Glauber dynamics of a lattice gas on the body-centred cubic lattice

Every site of the body-centred cubic lattice (each site has 8 neighbours) has a particle (●) or none (○). A configuration's weight has a factor 1/2 per bond with both ends occupied and 1/5 per particle. At rate 1 each site is redrawn given the rest. Bound the generator's least nonzero decay rate Δ, for all large periodic systems whose sides are multiples of 6 cells.

All bounds and ranges are rounded outwards (lower limits down, upper ones up). The percentage width comes from the printed bounds.

Dobrushin's bound. A one-site difference between two coupled copies heals at rate 1. It spreads to a neighbour no faster than its influence, the total variation by which it changes that neighbour's law. So Δ ≥ 1 − Σ influence. Throughout, outside neighbours are treated as independent, even if shared or adjacent, which only adds cases. A site's law, as one neighbour (the partner) changes, with one row for each value of its odds:
other neighbours | odds ●:○ without the partner | P(●) if the partner is ●, ○ | influence (decimals rounded up)
●●●●●●● | 1:640 | 1/1281, 1/641 | 0.00078
●●●●●●○ | 1:320 | 1/641, 1/321 | 0.0016
●●●●●○○ | 1:160 | 1/321, 1/161 | 160/51681
●●●●○○○ | 1:80 | 1/161, 1/81 | 80/13041
●●●○○○○ | 1:40 | 1/81, 1/41 | 40/3321
●●○○○○○ | 1:20 | 1/41, 1/21 | 20/861
●○○○○○○ | 1:10 | 1/21, 1/11 | 10/231
○○○○○○○ | 1:5 | 1/11, 1/6 | 5/66
Here 1 − (8·5/66) gives Δ ≥ 13/33.

Pairs. Minus the generator is a sum H of projectors hₓ = 1 − (conditional average over site x), which commute unless adjacent, so H² ≥ H + Σ{h,h′} over bonds. Also {h,h′} ≥ −c(h + h′), with c the two sites' maximal correlation given the rest. The largest distinct values:
their odds without each other | joint weights | c²
1:5, 1:5 | [[1,10], [10,50]] | 50²/(11·60·11·60) = 25/4356
So the largest c equals the largest influence, and this gains nothing on Dobrushin.

The coefficient of h may depend on the other sites, which h leaves alone. An exact check shows {h,h′} + ah + a′h′ ≥ 0 with these a, listed by the site's odds without its partner, for partner ●, ○:
1:640 → −0.12, 5.41; 1:320 → −0.79, 0.97; 1:160 → −0.24, 0.04; 1:80 → 0.08, 0.01; 1:40 → 0.12, 0.02; 1:20 → 0.15, 0.03; 1:10 → 0.18, 0.04; 1:5 → 0.23, 0.06
Over its bonds, a site's a add up, for example, to −8·0.12 = −0.96 amid ●●●●●●●●; 5.41 − 7·0.79 = −0.12 amid ●●●●●●●○; 2·0.97 − 6·0.24 = 0.5 amid ●●●●●●○○; 5·0.02 + 3·0.15 = 0.55 amid ●●●○○○○○; 6·0.03 + 2·0.18 = 0.54 amid ●●○○○○○○; 7·0.04 + 0.23 = 0.51 amid ●○○○○○○○; 8·0.06 = 0.48 amid ○○○○○○○○. The largest possible sum is 0.55, so Δ ≥ 0.45.

Clusters. A semidefinite program shares the products in H² among the bonds and the connected sets of k sites, so that each set's Σb{h,h′} + Σah is ≥ 0 for every boundary. Then Δ ≥ 1 − Σa, summed over the sets that contain a site.
k | shapes | boundary cases | Δ ≥ (each a constant) | Δ ≥ (each a depends on the neighbours) | unknowns in the latter | seconds
2 | 1 | 36 | 0.393 | 0.522 | 16 | 0.06
3 | 1 | 288 | 0.414 | 0.530 | 55 | 0.8
4 | 3 | 2758 | 0.434 | 0.534 | 129 | 41
Without the positive products of non-neighbours, k = 4 gives 0.527.

Upper bound. Δ ≤ ⟨H²⟩/⟨H⟩ for any test function. Take Σεₓuₓ, with u = 1, 0 on ●, ○ and ε alternating in sign. With dₓ = hₓuₓ, the ratio is 1 + 2Σ_bonds Re(ε*ε′)⟨dd′⟩/Σ_sites |ε|²⟨d²⟩. Each average lies between its extremes over all boundary conditions of a surrounding patch:
patch | ⟨d²⟩ | ⟨dd′⟩ | Δ ≤
16 sites (0.1 s) | 0.08 to 0.135 | 0.00406 to 0.00952 | 0.760
20 sites (2 s) | 0.08 to 0.13 | 0.00408 to 0.00924 | 0.749
Per cell, the last is 1 + (−8·0.00408)/(0.13). So 0.534 ≤ Δ ≤ 0.749, a width of 29% of the upper bound.